Two-sided bounds for a Dirac particle in the cut-off Coulomb potential

In the continuum in three dimensions (ħ = c = 1, unit mass), the radial Dirac equations are G′ + κG/r = (1 + E − V)F and F′ − κF/r = (1 − E + V)G, with V = −0.8/(r + 3). Bound the lowest level above −1 for κ = −3 (3d5/2), κ = 2 (3d3/2) and κ = −4 (4f7/2). Errors are relative to the binding energy 1 − E.

Bounds are rounded outwards (lower ones down, upper ones up). Errors come from the printed numbers.

Eliminating F shows that Q = ∫[(G′ + κG/r)²/(1 + E − V) + (1 − E + V)G²] dr vanishes on an eigenfunction. Its denominator is positive for E > −1, as V ≤ 0. Completing the square with any guess y(r) for −F/G gives Q ≥ ∫(1 + y²)(L − E)G² dr, where L = V + (1 − y² + y′ − 2κy/r)/(1 + y²). So E ≥ inf L. Since Q falls as E rises, any G with Q < 0 at a trial energy under 1 puts a level below it (Talman's minimax). Averages are taken in G². From a simple start, and with coefficients from convex optimization, each step adds the term that does best and can be rounded and proved in interval arithmetic, with near ties going to the shorter formula. A few of the others, picked by rank, are compared with it, using unrounded and uncertified optima. The tables give L at a few radii, the lower bound's error, and the time to round and prove it. Errors are measured from the middle of a validated node count's interval.

Take κ = −3 (3d5/2). As V ≥ −0.8/r, E ≥ √(1 − (0.8/3)²) ≥ 0.9637 (53%).
1. With y = 0.095, L = V + (0.990975 + 0.57/r)/1.009025 ≥ 0.97531, tightest at r ≈ 16.
2. Adding e^(−0.1r) removes 93% of the error. That gain would be 98% as large with r/(25 + r²) and 56% with r/(400 + r²). With y = 0.1009 − 0.0455e^(−0.1r), y′ + 6y/r = 0.6054/r + 0.00455(r − 60)e^(−0.1r)/r and L ≥ 0.976191, tightest at r ≈ 11 and 24.
3. Adding 1/(2 + r) removes 66% of the error. That gain would be 95% as large with r/(4 + r²) and 8.9% with r/(25 + r²). With y = 0.10496 − 0.021e^(−0.1r) − 0.1672/(2 + r), y′ + 6y/r = 0.62976/r + 0.0021(r − 60)e^(−0.1r)/r − 0.1672(12 + 5r)/(r(2 + r)²) and L ≥ 0.976234, tightest at r ≈ 9.8 and 22.
4. Adding r/(1 + r) removes 88% of the error. That gain would be 85% as large with r/√(4 + r²) and 13% with 1/(20 + r). With y = 0.41 + 0.0009e^(−0.1r) − 0.6491/(2 + r) − 0.300393r/(1 + r), y′ + 6y/r = 2.46/r + 0.00009(60/r − 1)e^(−0.1r) − 0.6491(12 + 5r)/(r(2 + r)²) − 0.300393(7 + 6r)/(1 + r)² and L ≥ 0.9762537, tightest at r ≈ 19.
A node count gives 0.976256304 < E < 0.976256305.
step | L(7) | L(12) | L(18) | L(25) | L(40) | error | time
1 | 0.98281 | 0.97585 | 0.97540 | 0.97614 | 0.97763 | 4.0% | 20 ms
2 | 0.976767 | 0.976204 | 0.976219 | 0.976195 | 0.976511 | 0.28% | 70 ms
3 | 0.976347 | 0.976245 | 0.976243 | 0.976241 | 0.976430 | 0.094% | 0.2 s
4 | 0.9762579 | 0.9762559 | 0.9762538 | 0.9762549 | 0.9762576 | 0.011% | 0.3 s
G = r³ e^(−0.19r) has ⟨V⟩ ≈ −0.04156125 and ⟨0.19²/(1.97633 − V)⟩ ≈ 0.01789086, whose sum is below −0.02367, so E ≤ 0.97633 (0.31%). G = r^3.4 e^(−0.21r) has ⟨V⟩ ≈ −0.0408290702 and ⟨(0.4/r − 0.21)²/(1.9762571 − V)⟩ ≈ 0.0170861368, whose sum is below −0.0237429, so E ≤ 0.9762571 (0.0034%). The Schrödinger equation gives about 0.976386, rest mass included, which these bounds exclude even without the node count.

Take κ = 2 (3d3/2).
1. With y = −2.23/r + 0.08, y′ − 4y/r = 11.15/r² − 0.32/r and L ≥ 0.9742, tightest at r ≈ 15.
2. Adding r/(2 + r) removes 99% of the error. That gain would be 99% as large with 1/(1 + r). With y = −1.97/r − 0.326 + 0.43548r/(2 + r), y′ − 4y/r = 9.85/r² + 1.304/r − 0.87096(3 + 2r)/(2 + r)² and L ≥ 0.976017, tightest at r ≈ 20.
3. Adding 1/(5 + r) removes 91% of the error. That gain would be 94% as large with r/(100 + r²). With y = −2.165/r − 0.0904 + 0.20054r/(2 + r) − 0.3075/(5 + r), y′ − 4y/r = 10.825/r² + 0.3616/r − 0.40108(3 + 2r)/(2 + r)² + 1.5375(4 + r)/(r(5 + r)²) and L ≥ 0.9760291, tightest at r ≈ 7.2, 17 and ∞.
A node count gives 0.976030290 < E < 0.976030291.
step | L(6) | L(12) | L(17) | L(25) | L(40) | error | time
1 | 0.9906 | 0.9747 | 0.9745 | 0.9763 | 0.9792 | 7.6% | 90 ms
2 | 0.976135 | 0.976025 | 0.976019 | 0.976023 | 0.976060 | 0.055% | 0.2 s
3 | 0.9760325 | 0.9760299 | 0.9760292 | 0.9760299 | 0.9760315 | 0.0050% | 0.5 s
G = r³ e^(−0.19r) has ⟨V⟩ ≈ −0.04156125 and ⟨(5/r − 0.19)²/(1.976084 − V)⟩ ≈ 0.01764507, whose sum is below −0.023916, so E ≤ 0.976084 (0.22%). G = r^3.37 e^(−0.211r) has ⟨V⟩ ≈ −0.0412846192 and ⟨(5.37/r − 0.211)²/(1.9760312 − V)⟩ ≈ 0.0173157340, whose sum is below −0.0239688, so E ≤ 0.9760312 (0.0038%).

Take κ = −4 (4f7/2). As V ≥ −0.8/r, E ≥ √(1 − (0.8/4)²) ≥ 0.9797 (31%).
1. With y = 0.08, L = V + (0.9936 + 0.64/r)/1.0064 ≥ 0.98414, tightest at r ≈ 25.
2. Adding r/(25 + r²) removes 98% of the error. That gain would be 97% as large with r/√(400 + r²). With y = 0.0879 − 0.2464r/(25 + r²), y′ + 8y/r = 0.7032/r − 0.2464(225 + 7r²)/(25 + r²)² and L ≥ 0.9844919, tightest at r ≈ 16 and 31.
A node count gives 0.984497786 < E < 0.984497787.
step | L(10) | L(19) | L(27) | L(37) | L(50) | error | time
1 | 0.98934 | 0.98439 | 0.98417 | 0.98447 | 0.98491 | 2.3% | 20 ms
2 | 0.984681 | 0.9844934 | 0.9844926 | 0.9844931 | 0.9845025 | 0.038% | 0.2 s
G = r⁴ e^(−0.16r) has ⟨V⟩ ≈ −0.02820379 and ⟨0.16²/(1.984516 − V)⟩ ≈ 0.01271937, whose sum is below −0.015484, so E ≤ 0.984516 (0.12%). G = r^4.38 e^(−0.173r) has ⟨V⟩ ≈ −0.0279238078 and ⟨(0.38/r − 0.173)²/(1.9844979 − V)⟩ ≈ 0.0124216757, whose sum is below −0.0155021, so E ≤ 0.9844979 (0.00073%).

Without the node counts, the best bounds above put E(2) − E(−3) between −0.0002280 and −0.0002225, which fixes the sign of this spin–orbit splitting, and E(−4) − E(2) between 0.0084607 and 0.0084688.